Raising a lower bound with T1 and T2 operators, a few at a time: two C–H σ bonds of [H···CH₃···H]⁻ with C 1.17 Å from H5 and 2.27 Å from H6

The reacting complex [H···CH₃···H]⁻, with C 1.17 Å from H5 and 2.27 Å from H6, in a straight line. Bond lengths in Å: C–H2 1.08. We keep 4 electrons in 4 localized RHF/cc-pVDZ orbitals, and freeze the other 8. Filled in the mean field: 1 = σ(C–H2), 2 = σ(C–H5). Empty: 3 = σ*(C–H5), 4 = σ*(C–H2).

Let a_p and b_p remove an up and a down electron from orbital p, and E_pq = a_p†a_q + b_p†b_q. Then H = Σ h_pq E_pq + ½ Σ (pq|rs) (E_pq E_rs − δ_qr E_ps) is defined by these rounded integrals, with h_pq = h_qp and (pq|rs) = (qp|rs) = (rs|pq). Any others are set to zero. That can drop small repulsion integrals, apart from their mean field, which we add to h. With that and the rounding, this H is only a model of the active space. Energies are in millihartree.
h11 = −1920, h22 = −1808, h33 = −1100, h44 = −1041, h12 = −142, h13 = −58, h14 = −145, h23 = −162, h24 = −58, h34 = −24
(11|11) = 697, (11|22) = 393, (11|33) = 428, (11|44) = 633, (22|22) = 643, (22|33) = 587, (22|44) = 394, (33|33) = 594, (33|44) = 431, (44|44) = 628
(12|12) = 16, (13|13) = 23, (14|14) = 152, (23|23) = 147, (24|24) = 16, (34|34) = 22
(11|12) = 15, (11|13) = 6, (11|14) = −3, (11|23) = 97, (11|24) = 26, (11|34) = 5, (22|12) = 24, (22|13) = 29, (22|14) = 81, (22|23) = −16, (22|24) = 13, (22|34) = 11, (33|12) = 16, (33|13) = 17, (33|14) = 100, (33|23) = 18, (33|24) = 8, (44|12) = 9, (44|13) = 2, (44|14) = −10, (44|23) = 102, (44|24) = 20
(12|13) = 17, (12|14) = 7, (12|23) = 6, (12|24) = 13, (12|34) = 14, (13|14) = 3, (13|23) = −3, (13|24) = 14, (13|34) = 20, (14|23) = 41, (14|24) = −4, (14|34) = −5, (23|24) = 5, (23|34) = −5, (24|34) = 16

E₀ is the lowest energy of this finite-basis H for 4 electrons with total spin 0. ⟨H⟩ is linear in the moments γ_pq = ⟨E_pq⟩ and Γ(pq|rs) = ⟨E_pq E_rs⟩ − δ_qr γ_ps, the spin-free one- and two-electron reduced density matrices (RDMs). As H is real, we can take the state to be real, with γ_pq = γ_qp and Γ(pq|rs) = Γ(rs|pq) = Γ(qp|sr). Minimizing ⟨H⟩ over all values of the moments that meet a chosen set of necessary conditions is a semidefinite program, and gives a lower bound (the variational 2-RDM method, or bootstrap).

Our operators are the excitations E_pq, the triplet excitations M_pq = √6 b_p†a_q, the singlet pairs S_pq = b_q a_p + b_p a_q, the triplet pairs T_pq = √6 a_q a_p, the hole pairs S† and T†, and c_p = √2 a_p and c†. The square roots only clear fractions. Averaging a state over all directions of its spin leaves γ and Γ unchanged, so we always do so, for trial states too. Then γ and Γ determine the averages of our operators' products, through ⟨a_p†a_q⟩ = γ_pq/2, ⟨a_p†b_r†b_s a_q⟩ = [2Γ(pq|rs) + Γ(ps|rq)]/6 and ⟨a_p†a_r†a_s a_q⟩ = [Γ(pq|rs) − Γ(ps|rq)]/6, and the same with a and b exchanged.

The N-representability conditions that we impose are:
- Sum rules, two for the number of electrons and one for the total spin: Σ γ_pp = 4, Σ_r Γ(pq|rr) = 3γ_pq and Σ_r Γ(pr|rq) = 0.
- The square O†O has ⟨O†O⟩ ≥ 0 for every real combination O of the operators in a chosen basis, so that their moment matrix ⟨A†B⟩ is positive semidefinite. It has a block for each type of operator, and the constant 1 counts as type E. Complete blocks give the P (S, T), Q (S†, T†) and G (E, M) conditions.

For a cubic operator O, the three-body terms cancel in the anticommutator {O†, O} = O†O + OO†, which we take as its square. So ⟨{O†, O}⟩ ≥ 0 is one more condition on the same moments (Erdahl). Cubic operators in the basis get blocks of their own, with entries ⟨{A†, B}⟩. The blocks Ec and Ma hold the products E_pq c_r (spin 1/2) and M_pq a_r (spin 3/2), and if complete they give the T2 condition. Sc and Ta hold S_pq c_r (spin 1/2) and T_pq a_r (spin 3/2), and give T1. Not all are independent, as S_pq c_r + S_qr c_p + S_rp c_q = 0. As in the T2′ condition, block Ec can also take linear operators L′ and L″, through ⟨(O + L′)†(O + L′) + (O + L″)(O + L″)†⟩ ≥ 0.

This H is small enough to diagonalize, so we do that first. To make a trial state, we take the main kets of the exact lowest state, and optimize and round their amplitudes. This trial state, which we don't normalize, gives an upper bound. In its kets, pq creates the singlet pair a_p†b_q† + a_q†b_p†, and pp creates a_p†b_p†.
ψ = 1000|11 22⟩ − 98|11 33⟩ − 89|22 44⟩ − 21|14 23⟩ − 12|13 24⟩ − 10|22 33⟩ + 9|33 44⟩ − 8|12 33⟩ − 7|11 44⟩ − 7|12 44⟩ + 6|11 23⟩ − 2|11 34⟩ − 2|14 22⟩ + 2|14 33⟩
Its energy is U ≈ −4606.874, and its correlation energy, counted from its first ket, is 31. The orbitals hold 1.98, 1.98, 0.02 and 0.02 electrons. By the gap we mean U minus the lower bound, and by a gain or loss a rise or fall of the lower bound. We also use E₀ to judge our progress and decide when to stop.

We start with every linear and quadratic operator in the basis. The bound is then −4607.818.

At each step we look for single operators or small groups that would rule out the current minimizer, and shortlist them, mainly by cheap estimates that use ψ. We try each candidate by solving again, and keep the one that raises the bound most per operator. Those that we show or work through are picked afterwards: the winner, and a sample that favours large gains and violations. Choices are made before rounding, and ties or very near ties are broken arbitrarily. Gains, losses and computed bounds follow from the rounded gaps, so a very small gain or loss shows as zero. Moments, matrix entries, weights and other diagnostics are each rounded from unrounded values, so they can disagree in the last digits, or show as zero when small. Numbers are computed in floating point unless they are called proved. Proved bounds are rounded outwards, and the windows between them come from the printed numbers, as do percentages. By the minimizer we mean the optimal moments, taken near their analytic centre if they aren't unique.

The dual solution is a certificate: it writes ⟨H⟩ as the bound plus nonnegative terms, such as weighted squares. A term's slack is its value in ψ, so the slacks add up to the gap and show where the bound, or ψ, falls short. In a tight certificate, an operator's square can therefore have a large weight only if the operator nearly annihilates ψ. A certificate's split into squares isn't unique, so squares that we quote in different places can come from different splits. If a square averages to −v at the minimizer, forcing it up to zero should raise the bound by about kv²/2, where k is its stiffness. A new operator often gains more than that, since it allows other squares too. One extra solve gives the stiffness of every square: 1/k = gᵀ(∇²Φ)⁻¹g, where g is the gradient of that average with respect to the independent moments, and Φ = −μ Σ log det is the interior-point solver's barrier, summed over the blocks and scalar inequalities, at the central path's point with μ = gap/200.

Step 1. The gap is 0.944. We try 23 candidates, and show 11.
Terms with most slack, taking at most one from each block: the square of E22 + 0.98 E33 + 0.36 E12 − 1.97 + … with weight 281 has 0.41; the square of M33 + 0.69 M22 − 0.58 M14 + 0.32 M23 + … with weight 53 has 0.20.
(a) The minimizer has Γ(34|43) = −0.0013 (0.0007 in ψ; coefficient 22 in ⟨H⟩, counting every term with this moment) and γ44 = 0.0179 (0.0173 in ψ). For A = S34c2, B = S44c1 and C = S33c1,
⟨{A†, A}⟩ = 4 − 2γ22 − 2γ33 − 2γ44 + Γ(22|33) + Γ(22|44) + 2Γ(33|44) + 2Γ(34|43) = 0.003
⟨{A†, B}⟩ = 2Γ(12|43) = −0.0015, ⟨{B†, B}⟩ = 8 − 4γ11 − 8γ44 + 4Γ(11|44) + 4Γ(44|44) = 0.001
⟨{A†, C}⟩ = 2Γ(12|34) = −0.028, ⟨{B†, C}⟩ = 4Γ(34|34) = 0.018, ⟨{C†, C}⟩ = 8 − 4γ11 − 8γ33 + 4Γ(11|33) + 4Γ(33|33) = 0.14
So O = A − 0.8B + 0.3C has ⟨{O†, O}⟩ = −0.0068, against 0.00068 in ψ.
Adding S33c1, S34c2 and S44c1 would give the enlarged matrix the lowest eigenvalue −0.0047, whose eigenvector's square has stiffness 37000, which suggests a gain of 0.41. They gain 0.393, though none of them helps alone.
(b) The minimizer has Γ(11|33) = 0.0379 (0.0394 in ψ) and γ44 = 0.0179 (0.0173 in ψ). For A = S13c4,
⟨{A†, A}⟩ = 4 − 2γ11 − 2γ33 − 2γ44 + 2Γ(11|33) + Γ(11|44) + 2Γ(13|31) + Γ(33|44) = −0.0011
So O = A has ⟨{O†, O}⟩ = −0.0011, against 0.00006 in ψ.
Adding S13c4 would give eigenvalue −0.0011 and stiffness 130000, so we expect 0.079. It gains 0.044.
(c) The minimizer has Γ(33|44) = 0.0044 (0.0016 in ψ) and Γ(33|33) = 0.0205 (0.0195 in ψ). For A = M32a3, B = M31a4 and C = M41a3,
⟨{A†, A}⟩ = 3γ33 − Γ(22|33) − 2Γ(23|32) − 3Γ(33|33) = 0.0001
⟨{A†, B}⟩ = Γ(12|43) − Γ(13|42) = −0.0002, ⟨{B†, B}⟩ = 3γ33 − 2Γ(11|33) + Γ(11|44) − Γ(13|31) − Γ(14|41) − 2Γ(33|44) − Γ(34|43) = 0.001
⟨{A†, C}⟩ = −2Γ(12|34) − Γ(14|32) = 0.017, ⟨{B†, C}⟩ = −3Γ(34|34) = −0.014, ⟨{C†, C}⟩ = 3γ44 + Γ(11|33) − 2Γ(11|44) − Γ(13|31) − Γ(14|41) − 2Γ(33|44) − Γ(34|43) = 0.102
So O = A − 0.7B − 0.3C has ⟨{O†, O}⟩ = −0.0060, against 0.0013 in ψ.
Adding M31a4, M32a3 and M41a3 would give eigenvalue −0.0040 and stiffness 130000, so we expect 1.0, except that a gain can't exceed the gap. They gain 0.630, though none of them helps alone.
Gains from other candidates: E12c2, E34c2 and E43c2 → 0.307; E13c2 → 0.014; E42c3 → 0.003; S13c2 → 0.037; S24c1 → 0.004; S33c1 and S34c2 → 0.225; S33c2, S34c1 and S44c2 → 0.388; S34c1 and S44c2 → 0.229.
We keep M31a4, M32a3 and M41a3. Since M41a3 takes an electron from the nearly empty σ*(C–H5), and its adjoint takes an electron from the nearly empty σ*(C–H2), both nearly annihilate ψ, and its square averages to only 0.10 there. The new certificate has M41a3 in the square of M32a3 − 0.61 M31a4 − 0.22 M41a3, with weight 155, and its cross terms with M41a3 supply 68 of the coefficient 82 of Γ(14|32) in ⟨H⟩.

Step 2. The gap is 0.314. We try 31 candidates, and show 11.
Terms with most slack: the square of E23 − 0.93 E33 − 0.93 E22 + 1.88 + … with weight 168 has 0.11; the square of M32a3 − 0.61 M31a4 − 0.22 M41a3 with weight 155 has 0.036.
(a) The minimizer has Γ(12|34) = −0.0146 (−0.0120 in ψ; coefficient 28 in ⟨H⟩) and Γ(33|33) = 0.01975 (0.01946 in ψ). For A = M32a3, B = M41a3 and C = M21a3,
⟨{A†, A}⟩ = 3γ33 − Γ(22|33) − 2Γ(23|32) − 3Γ(33|33) = 0.00305
⟨{A†, B}⟩ = −2Γ(12|34) − Γ(14|32) = 0.01765, ⟨{B†, B}⟩ = 3γ44 + Γ(11|33) − 2Γ(11|44) − Γ(13|31) − Γ(14|41) − 2Γ(33|44) − Γ(34|43) = 0.102
⟨{A†, C}⟩ = −3Γ(12|32) = 0.0049, ⟨{B†, C}⟩ = 3γ24 − 2Γ(11|24) − Γ(12|41) − Γ(23|34) − 2Γ(24|33) = 0.000, ⟨{C†, C}⟩ = 3γ22 − 2Γ(11|22) + Γ(11|33) − Γ(12|21) − Γ(13|31) − 2Γ(22|33) − Γ(23|32) = 0.10
So O = A − 0.17B − 0.05C has ⟨{O†, O}⟩ = −0.00024, against 0.00052 in ψ.
Adding M21a3 would give eigenvalue −0.00028 and stiffness 200000, so we expect 0.008. It gains 0.021.
(b) The minimizer has Γ(33|44) = 0.0029 (0.0016 in ψ). For A = M31a4, B = M32a3 and C = M23a4,
⟨{A†, A}⟩ = 3γ33 − 2Γ(11|33) + Γ(11|44) − Γ(13|31) − Γ(14|41) − 2Γ(33|44) − Γ(34|43) = 0.00064
⟨{A†, B}⟩ = Γ(12|43) − Γ(13|42) = −0.00135, ⟨{B†, B}⟩ = 3γ33 − Γ(22|33) − 2Γ(23|32) − 3Γ(33|33) = 0.0031
⟨{A†, C}⟩ = −3Γ(13|23) = −0.045, ⟨{B†, C}⟩ = 3Γ(23|24) = −0.010, ⟨{C†, C}⟩ = 3γ22 − 2Γ(22|33) − 2Γ(22|44) − Γ(23|32) − Γ(24|42) + Γ(33|44) − Γ(34|43) = 5.89
So O = A + 0.4B + 0.01C has ⟨{O†, O}⟩ = −0.00034, against 0.00049 in ψ.
Adding M23a4 would give eigenvalue −0.00032 and stiffness 240000, so we expect 0.012. It gains 0.010.
(c) The minimizer has Γ(12|34) = −0.0146 (−0.0120 in ψ; coefficient 28 in ⟨H⟩). For A = E34c1 and B = E21c1,
⟨{A†, A}⟩ = 2γ33 − Γ(11|33) + Γ(11|44) + 2Γ(34|43) = 0.00610
⟨{A†, B}⟩ = Γ(12|34) = −0.01462, ⟨{B†, B}⟩ = γ22 + Γ(11|11) − Γ(11|22) = 0.0340
So O = A + 0.4B has ⟨{O†, O}⟩ = −0.00016, against 0.0013 in ψ.
Adding E21c1 and E34c1 would give eigenvalue −0.00016 and stiffness 38000, so we expect less than 0.001. They gain 0.001.
Gains from other candidates: M11a2 → 0.008; M22a4 → 0.008; M31a2 → 0.018; M33a4 → 0.001; M41a4 → 0.002; M42a4 → 0.008; M43a4 → 0.001; S11c4 and S33c4 → 0.021.
We keep M21a3, which takes two electrons from σ(C–H2) and σ*(C–H5) and puts one into σ(C–H5). Since M21a3 puts an electron into the nearly full σ(C–H5), and its adjoint puts an electron into the nearly full σ(C–H2), both nearly annihilate ψ, and its square averages to only 0.10 there. The new certificate has M21a3 in the square of M32a3 − 0.62 M31a4 − 0.22 M41a3 − 0.02 M21a3, with weight 160.

Step 3. The gap is 0.293. We try 30 candidates, and show 9.
Slack in each block or other part of the certificate, leaving out any that rounds to zero: E 0.159, M 0.017, S 0.013, S† 0.015, T 0.023, T† 0.023, Ma 0.043.
For A = S11c4 and B = S33c4,
⟨{A†, A}⟩ = 8 − 8γ11 − 4γ44 + 4Γ(11|11) + 4Γ(11|44) = 0.0000
⟨{A†, B}⟩ = 4Γ(13|13) = −0.089, ⟨{B†, B}⟩ = 8 − 8γ33 − 4γ44 + 4Γ(33|33) + 4Γ(33|44) = 7.85
So O = A + 0.01B has ⟨{O†, O}⟩ = −0.0010, against 0.00041 in ψ.
Adding S11c4 and S33c4 would give eigenvalue −0.0011 and stiffness 54000, so we expect 0.033. They gain 0.027, and separately they gain 0.000 and 0.000.
Other candidates:
add | lowest eigenvector of the enlarged matrix | eigenvalue −v | eigenvector's square in ψ | k | kv²/2 | gain
M11a2 | 0.7 M31a4 − 0.6 M11a2 + 0.2 M32a3 − 0.04 M41a3 + … | −0.00091 | 0.00049 | 25000 | 0.010 | 0.010
M12a3 | M12a3 − 0.1 M31a4 + 0.1 M32a3 + 0.07 M21a3 + … | −0.00061 | 0.00013 | 95000 | 0.018 | 0.022
M13a4 | M31a4 − 0.2 M32a3 + 0.05 M41a3 − 0.009 M13a4 + … | −0.00026 | 0.00066 | 140000 | 0.005 | 0.014
M41a4 | 0.9 M32a3 − 0.4 M31a4 − 0.2 M41a3 + 0.1 M41a4 + … | −0.000041 | 0.00019 | 850000 | 0.001 | 0.002
M42a4 | 0.7 M42a4 − 0.6 M31a4 − 0.2 M32a3 + 0.2 M41a3 | −0.0012 | 0.00079 | 14000 | 0.010 | 0.010
M43a4 | 0.7 M32a3 + 0.6 M43a4 − 0.3 M31a4 − 0.2 M41a3 + … | −0.00019 | 0.00043 | 14000 | <0.001 | 0.000
S11c4 | S11c4 | −0.000046 | 0.0012 | 48000 | <0.001 | 0.000
S11c4, S12c3 | 0.9 S11c4 + 0.3 S12c3 | −0.0011 | 0.00034 | 47000 | 0.028 | 0.023
We keep M12a3, which takes two electrons from σ(C–H5) and σ*(C–H5) and puts one into σ(C–H2).

Step 4. The gap is 0.271. We try 28 candidates, and show 7.
The minimizer has Γ(33|44) = 0.0030 (0.0016 in ψ). For A = M31a4, B = M32a3 and C = M23a4,
⟨{A†, A}⟩ = 3γ33 − 2Γ(11|33) + Γ(11|44) − Γ(13|31) − Γ(14|41) − 2Γ(33|44) − Γ(34|43) = 0.00064
⟨{A†, B}⟩ = Γ(12|43) − Γ(13|42) = −0.00119, ⟨{B†, B}⟩ = 3γ33 − Γ(22|33) − 2Γ(23|32) − 3Γ(33|33) = 0.0028
⟨{A†, C}⟩ = −3Γ(13|23) = −0.048, ⟨{B†, C}⟩ = 3Γ(23|24) = −0.014, ⟨{C†, C}⟩ = 3γ22 − 2Γ(22|33) − 2Γ(22|44) − Γ(23|32) − Γ(24|42) + Γ(33|44) − Γ(34|43) = 5.89
So O = A + 0.4B + 0.01C has ⟨{O†, O}⟩ = −0.00035, against 0.00049 in ψ.
Adding M23a4 would give eigenvalue −0.00032 and stiffness 210000, so we expect 0.011. It gains 0.012.
Other candidates:
add | eigenvector | −v | in ψ | k | kv²/2 | gain
M11a2 | 0.7 M11a2 − 0.7 M31a4 + 0.06 M32a3 + 0.03 M12a3 + … | −0.0010 | 0.00038 | 22000 | 0.011 | 0.010
M11a3 | M12a3 − 0.3 M31a4 − 0.1 M11a3 + 0.06 M21a3 + … | −0.000071 | 0.00013 | 360000 | 0.001 | 0.002
M12a4, M22a3, M31a2 | 0.9 M22a3 + 0.3 M32a3 − 0.3 M12a3 − 0.2 M12a4 + … | −0.0013 | 0.00017 | 38000 | 0.032 | 0.061
M31a2 | M12a3 − 0.1 M32a3 + 0.013 M31a2 + … | −0.00042 | 0.00038 | 95000 | 0.008 | 0.014
M33a4 | 0.7 M33a4 + 0.7 M12a3 − 0.1 M31a4 + 0.04 M32a3 + … | −0.0012 | 0.00023 | 20000 | 0.014 | 0.011
S14c2, S22c3, S24c1 | 0.7 S24c1 + 0.6 S22c3 − 0.5 S14c2 | −0.0016 | 0.00009 | 13000 | 0.017 | 0.017
We keep M12a4, M22a3 and M31a2. To see why M12a3 and M31a2 go together, note that M12a3|22 33⟩ = M31a2|11 22⟩. These kets have amplitudes −10 and 1000 in ψ, so they cancel in M12a3 + 0.01 M31a2. Its square averages to 0.00030 in ψ, against 0.00090 for M12a3 alone. The new certificate has M31a2 in the square of M12a3 − 0.95 M32a3 − 0.95 M22a3 + 0.023 M31a2 + …, with weight 32, and its cross terms with M31a2 supply 4.4 of the coefficient 23 of Γ(13|13) in ⟨H⟩.

Step 5. The gap is 0.210. We try 24 candidates, and show 12.
Slack by part: E 0.116, M 0.005, S 0.015, S† 0.018, T 0.010, T† 0.010, Ma 0.036.
(a) The minimizer has γ33 = 0.02110 (0.02085 in ψ). For A = S22c3 and B = S11c3,
⟨{A†, A}⟩ = 8 − 8γ22 − 4γ33 + 4Γ(22|22) + 4Γ(22|33) = 0.00040
⟨{A†, B}⟩ = 4Γ(12|12) = 0.0114, ⟨{B†, B}⟩ = 8 − 8γ11 − 4γ33 + 4Γ(11|11) + 4Γ(11|33) = 0.137
So O = A − 0.1B has ⟨{O†, O}⟩ = −0.00051, against 0.000063 in ψ.
Adding S11c3 and S22c3 would give eigenvalue −0.00055 and stiffness 160000, so we expect 0.024. They gain 0.030, though neither helps alone.
(b) The minimizer has Γ(33|44) = 0.0026 (0.0016 in ψ). For A = M11a2 and B = M31a4,
⟨{A†, A}⟩ = 3γ11 − 3Γ(11|11) − Γ(11|22) − 2Γ(12|21) = 0.0003
⟨{A†, B}⟩ = −Γ(12|43) − 2Γ(13|42) = 0.0015, ⟨{B†, B}⟩ = 3γ33 − 2Γ(11|33) + Γ(11|44) − Γ(13|31) − Γ(14|41) − 2Γ(33|44) − Γ(34|43) = 0.0010
So O = A − 0.8B has ⟨{O†, O}⟩ = −0.0015, against 0.00055 in ψ.
Adding M11a2 would give eigenvalue −0.0012 and stiffness 21000, so we expect 0.015. It gains 0.055.
(c) The minimizer has Γ(12|34) = −0.0134 (−0.0120 in ψ; coefficient 28 in ⟨H⟩) and Γ(14|32) = 0.0116 (0.0109 in ψ; coefficient 82 in ⟨H⟩). For A = M11a3, B = M12a4, C = M21a3 and D = M31a2,
⟨{A†, A}⟩ = 3γ11 − 3Γ(11|11) − Γ(11|33) − 2Γ(13|31) = 0.00627
⟨{A†, B}⟩ = Γ(12|34) − Γ(14|32) = −0.02497, ⟨{B†, B}⟩ = 3γ11 − 2Γ(11|22) − 2Γ(11|44) − Γ(12|21) − Γ(14|41) + Γ(22|44) − Γ(24|42) = 0.1028
⟨{A†, C}⟩ = 3γ12 − 3Γ(11|12) − 2Γ(12|33) − Γ(13|32) = −0.0003, ⟨{B†, C}⟩ = 0, ⟨{C†, C}⟩ = 3γ22 − 2Γ(11|22) + Γ(11|33) − Γ(12|21) − Γ(13|31) − 2Γ(22|33) − Γ(23|32) = 0.103
⟨{A†, D}⟩ = −3Γ(13|23) = −0.0464, ⟨{B†, D}⟩ = 3Γ(13|14) = 0.002, ⟨{C†, D}⟩ = −3Γ(23|23) = 0.583, ⟨{D†, D}⟩ = 3γ33 + Γ(11|22) − 2Γ(11|33) − Γ(12|21) − Γ(13|31) − 2Γ(22|33) − Γ(23|32) = 5.89
So O = A + 0.24B − 0.1C + 0.02D has ⟨{O†, O}⟩ = −0.00052, against 0.00017 in ψ.
Adding M11a3 would give eigenvalue −0.00076 and stiffness 21000, so we expect 0.006. It gains 0.064.
Gains from other candidates: M11a3 and M21a4 → 0.100; M13a4 → 0.012; M21a4 → 0.052; M23a4 → 0.014; M33a4 → 0.017; M42a3 → 0.003; M42a4 → 0.055; M43a4 → 0.064; S13c2 → 0.003.
We keep M11a3, which takes two electrons from σ(C–H2) and σ*(C–H5) and puts one into σ(C–H2).

Step 6. The gap is 0.146. We try 24 candidates, and show 8.
(a) The minimizer has Γ(33|44) = 0.0022 (0.0016 in ψ). For A = M32a3, B = M42a4 and C = M31a4,
⟨{A†, A}⟩ = 3γ33 − Γ(22|33) − 2Γ(23|32) − 3Γ(33|33) = 0.00209
⟨{A†, B}⟩ = −Γ(33|44) − 2Γ(34|43) = −0.00375, ⟨{B†, B}⟩ = 3γ44 − Γ(22|44) − 2Γ(24|42) − 3Γ(44|44) = 0.0061
⟨{A†, C}⟩ = Γ(12|43) − Γ(13|42) = −0.00123, ⟨{B†, C}⟩ = −2Γ(12|43) − Γ(13|42) = 0.00266, ⟨{C†, C}⟩ = 3γ33 − 2Γ(11|33) + Γ(11|44) − Γ(13|31) − Γ(14|41) − 2Γ(33|44) − Γ(34|43) = 0.0013
So O = A + 0.9B − 0.6C has ⟨{O†, O}⟩ = −0.00065, against 0.00031 in ψ.
Adding M42a4 would give eigenvalue −0.00044 and stiffness 30000, so we expect 0.003. It gains 0.032.
(b) The minimizer has Γ(12|43) = −0.00130 (−0.00104 in ψ; coefficient 28 in ⟨H⟩). For A = M21a4, B = M11a3 and C = M31a2,
⟨{A†, A}⟩ = 3γ22 − 2Γ(11|22) + Γ(11|44) − Γ(12|21) − Γ(14|41) − 2Γ(22|44) − Γ(24|42) = 0.00056
⟨{A†, B}⟩ = −2Γ(12|43) − Γ(13|42) = 0.0027, ⟨{B†, B}⟩ = 3γ11 − 3Γ(11|11) − Γ(11|33) − 2Γ(13|31) = 0.0065
⟨{A†, C}⟩ = −3Γ(23|24) = 0.020, ⟨{B†, C}⟩ = −3Γ(13|23) = −0.04, ⟨{C†, C}⟩ = 3γ33 + Γ(11|22) − 2Γ(11|33) − Γ(12|21) − Γ(13|31) − 2Γ(22|33) − Γ(23|32) = 5.89
So O = A − 0.4B − 0.01C has ⟨{O†, O}⟩ = −0.00069, against 0.00022 in ψ.
Adding M21a4 would give eigenvalue −0.00090 and stiffness 26000, so we expect 0.011. It gains 0.036.
Gains from other candidates: M11a2 → 0.032; M33a4 → 0.019; M41a4 → 0.007; S13c2 → 0.001; S13c2 and S13c4 → 0.011; S13c4 → 0.009.
We keep M21a4, which takes two electrons from σ(C–H2) and σ*(C–H2) and puts one into σ(C–H5).

Step 7. The gap is 0.110. We try 22 candidates, and show 7.
Terms with most slack: the square of E23 + 0.29 E14 + 0.17 E33 − 0.29 + … with weight 396 has 0.046; the square of S11† + 0.99 S12† + 0.63 S22† + 0.18 S23† + … with weight 57 has 0.014.
add | eigenvector | −v | in ψ | k | kv²/2 | gain
M11a2 | 0.7 M11a2 − 0.7 M21a4 + 0.1 M32a3 − 0.07 M12a3 + … | −0.00062 | 0.000040 | 15000 | 0.003 | 0.012
M11a2, M11a4, M42a4 | 0.6 M21a4 − 0.5 M11a2 − 0.4 M42a4 − 0.3 M11a4 + … | −0.0010 | 0.00007 | 5500 | 0.003 | 0.018
M11a4 | 0.8 M21a4 − 0.4 M11a3 − 0.4 M11a4 + 0.2 M12a3 + … | −0.00011 | 0.000039 | 720000 | 0.004 | 0.009
M21a2 | 0.6 M21a4 − 0.5 M12a3 − 0.5 M21a2 − 0.2 M22a3 + … | −0.00040 | 0.00023 | 25000 | 0.002 | 0.009
M42a3 | 0.7 M12a3 − 0.5 M11a3 − 0.4 M42a3 + 0.3 M22a3 + … | −0.00034 | 0.00023 | 31000 | 0.002 | 0.013
M42a4 | 0.7 M21a4 − 0.6 M42a4 − 0.2 M32a3 − 0.1 M41a3 + … | −0.00050 | 0.000049 | 16000 | 0.002 | 0.012
S13c2, S24c3 | 0.7 S24c3 − 0.7 S13c2 | −0.00024 | 0.00021 | 200000 | 0.006 | 0.005
We keep M42a3, which takes two electrons from σ(C–H5) and σ*(C–H5) and puts one into σ*(C–H2). The new certificate has M42a3 in the square of M12a3 − 0.9 M21a4 − 0.19 M42a3 − 0.14 M22a3 + …, with weight 94, and its cross terms with M42a3 supply 72 of the coefficient 162 of Γ(14|22) in ⟨H⟩.

Step 8. The gap is 0.097. We try 22 candidates, and show 12.
(a) The minimizer has Γ(14|32) = 0.0113 (0.0109 in ψ; coefficient 82 in ⟨H⟩). For A = M33a4, B = M21a3, C = M42a4 and D = M23a4,
⟨{A†, A}⟩ = 3γ33 − 3Γ(33|33) − Γ(33|44) − 2Γ(34|43) = 0.00101
⟨{A†, B}⟩ = Γ(12|34) + 2Γ(14|32) = 0.0102, ⟨{B†, B}⟩ = 3γ22 − 2Γ(11|22) + Γ(11|33) − Γ(12|21) − Γ(13|31) − 2Γ(22|33) − Γ(23|32) = 0.103
⟨{A†, C}⟩ = −2Γ(23|34) − Γ(24|33) = −0.0005, ⟨{B†, C}⟩ = 0, ⟨{C†, C}⟩ = 3γ44 − Γ(22|44) − 2Γ(24|42) − 3Γ(44|44) = 0.006
⟨{A†, D}⟩ = 3γ23 − 3Γ(23|33) − 2Γ(23|44) − Γ(24|43) = 0.034, ⟨{B†, D}⟩ = Γ(12|24) + Γ(13|34) + 2Γ(14|22) − Γ(14|33) = −0.01, ⟨{C†, D}⟩ = −3Γ(23|24) = 0.01, ⟨{D†, D}⟩ = 3γ22 − 2Γ(22|33) − 2Γ(22|44) − Γ(23|32) − Γ(24|42) + Γ(33|44) − Γ(34|43) = 5.89
So O = A − 0.1B + 0.1C − 0.006D has ⟨{O†, O}⟩ = −0.00026, against 0.000057 in ψ.
Adding M23a4, M33a4 and M42a4 would give eigenvalue −0.00074 and stiffness 12000, so we expect 0.003. They gain 0.030, and separately they gain 0.010, 0.005 and 0.010.
(b) For A = S13c4 and B = S44c2,
⟨{A†, A}⟩ = 4 − 2γ11 − 2γ33 − 2γ44 + 2Γ(11|33) + Γ(11|44) + 2Γ(13|31) + Γ(33|44) = −0.000031
⟨{A†, B}⟩ = −2Γ(12|34) − 2Γ(14|32) = 0.0022, ⟨{B†, B}⟩ = 8 − 4γ22 − 8γ44 + 4Γ(22|44) + 4Γ(44|44) = 0.14
So O = A − 0.02B has ⟨{O†, O}⟩ = −0.000063, against 0.000027 in ψ.
Adding S13c4 and S44c2 would give eigenvalue −0.000066 and stiffness 640000, so we expect 0.001. They gain 0.001, and separately they gain 0.000 and 0.000.
(c) For A = S13c4 and B = S34c1,
⟨{A†, A}⟩ = 4 − 2γ11 − 2γ33 − 2γ44 + 2Γ(11|33) + Γ(11|44) + 2Γ(13|31) + Γ(33|44) = −0.000031
⟨{A†, B}⟩ = −2 + γ11 + γ33 + γ44 − Γ(11|33) − Γ(13|31) + Γ(14|41) − Γ(33|44) − Γ(34|43) = −0.00040, ⟨{B†, B}⟩ = 4 − 2γ11 − 2γ33 − 2γ44 + Γ(11|33) + Γ(11|44) + 2Γ(33|44) + 2Γ(34|43) = 0.0047
So O = A + 0.1B has ⟨{O†, O}⟩ = −0.000064, against 0.000024 in ψ.
Adding S13c4 and S34c1 would give eigenvalue −0.000065 and stiffness 670000, so we expect 0.001. They gain 0.001, and separately they gain 0.000 and 0.000.
Gains from other candidates: M11a2 → 0.010; M13a4 → 0.010; M21a2 → 0.009; M22a4 → 0.007; M23a4 → 0.010; M32a4 → 0.008; M33a4 → 0.005; M42a4 → 0.010; S13c4 → 0.000.
We keep M23a4, M33a4 and M42a4.

With 14 operators added, the bound is −4606.941 and the gap is 0.067. We stop here, because little is left to gain in this way.

To judge what completing one block would gain, we can add up kv²/2 over the negative eigenvectors that it would have at the last minimizer:
block | lowest eigenvalue | Σ kv²/2 | gain
Ec | −0.00086 | 0.044 | 0.050
Ma | −0.00032 | 0.009 | 0.017
Sc | −0.00036 | 0.010 | 0.017
Ta | 0 | 0 | 0.000
Completing every cubic block would leave a gap of 0.017.

To see which of the first 7 choices still matter, we take each out of the final basis in turn:
operators | gain when added | loss if removed now
M31a4, M32a3, M41a3 | 0.630 | 0.054
M21a3 | 0.021 | 0.013
M12a3 | 0.022 | 0.028
M12a4, M22a3, M31a2 | 0.061 | 0.118
M11a3 | 0.064 | 0.006
M21a4 | 0.036 | 0.003
M42a3 | 0.013 | 0.008

A cheaper search takes the candidate with the highest score per operator at each step, without trying the others. Let −v be the lowest eigenvalue that the candidate's block would have at the minimizer, and s the average in ψ of that eigenvector's square. To offset the factors √6, we divide the violations in blocks Ma and Ta by 1.5 before comparing them. From the same start, each score picks up to 14 operators, and stops sooner if it finds no candidate that fits. These are its picks, and the gap after each:
By the violation v: S34c1 and S44c2 → 0.715; S33c2 → 0.556; S13c4 → 0.306; S11c4 → 0.297; S23c1 → 0.277; S22c3 → 0.259; S24c3 → 0.237; S22c4 → 0.225; S22c1 → 0.206; S11c3 → 0.165; S14c2 → 0.156; S44c3 → 0.104; S12c3 → 0.071.
By the relative violation v/(v + s): S13c4 → 0.900; S24c3 → 0.885; S44c2 → 0.875; S34c1 → 0.520; S22c3 → 0.494; S33c2 → 0.286; S11c3 → 0.252; S22c1 → 0.184; S34c2 → 0.163; S24c1 → 0.149; S13c2 → 0.114; S33c1 → 0.105; S14c2 → 0.100; S11c2 → 0.081.
By their product v²/(v + s): S34c1 and S44c2 → 0.715; S33c2 → 0.556; S13c4 → 0.306; S22c3 → 0.297; S14c2 and S24c1 → 0.247; S11c4 → 0.227; S23c1 → 0.202; S33c4 → 0.150; S24c3 → 0.133; S13c2 → 0.101; S44c3 → 0.079; S22c4 → 0.070.
By the estimate kv²/2, capped at gap × v/(v + s): M31a4, M32a3 and M41a3 → 0.314; S11c4 and S33c4 → 0.293; M21a3 → 0.266; S23c1 → 0.254; S24c3 → 0.237; M21a4 and M42a4 → 0.217; S12c3 → 0.205; M13a4 → 0.195; M23a4 → 0.187; M32a4 → 0.136.
The search above left 0.067 after 14 operators.

The sum-of-squares certificate for the conditions that we chose, rounded to rational numbers and verified in exact arithmetic, proves E₀ ≥ −4606.941. These are some of its main squares:
weight | operator | slack
170 | S33 + 0.1 S22 + 0.08 S23 + … | 0.003
151 | E23 + 0.86 E14 + 0.32 E13 − 0.27 + … | 0.027
174 | M33a4 + 0.21 M32a3 + 0.21 M42a4 − 0.09 M11a3 + … | 0.003
155 | M22a3 − 0.44 M42a4 + 0.39 M11a3 − 0.1 M41a3 + … | 0.002
110 | M11a3 − 0.53 M32a3 − 0.26 M42a4 + 0.22 M12a4 + … | 0.002
64 | M42a4 − 0.5 M32a3 + 0.3 M41a3 − 0.21 M42a3 + … | 0.001
Note that S33|11 33⟩ = S22|11 22⟩. These kets have amplitudes −98 and 1000 in ψ, so they cancel in S33 + 0.098 S22. Its square averages to 0.00092 in ψ, against 0.039 for S33 alone.

With the trial state, we have proved −4606.941 ≤ E₀ ≤ −4606.874, a window of 0.067, or 0.22% of ψ's correlation energy. Our earlier diagonalization gave E₀ ≈ −4606.891, so the lower bound is off by 0.050 and the upper by 0.017.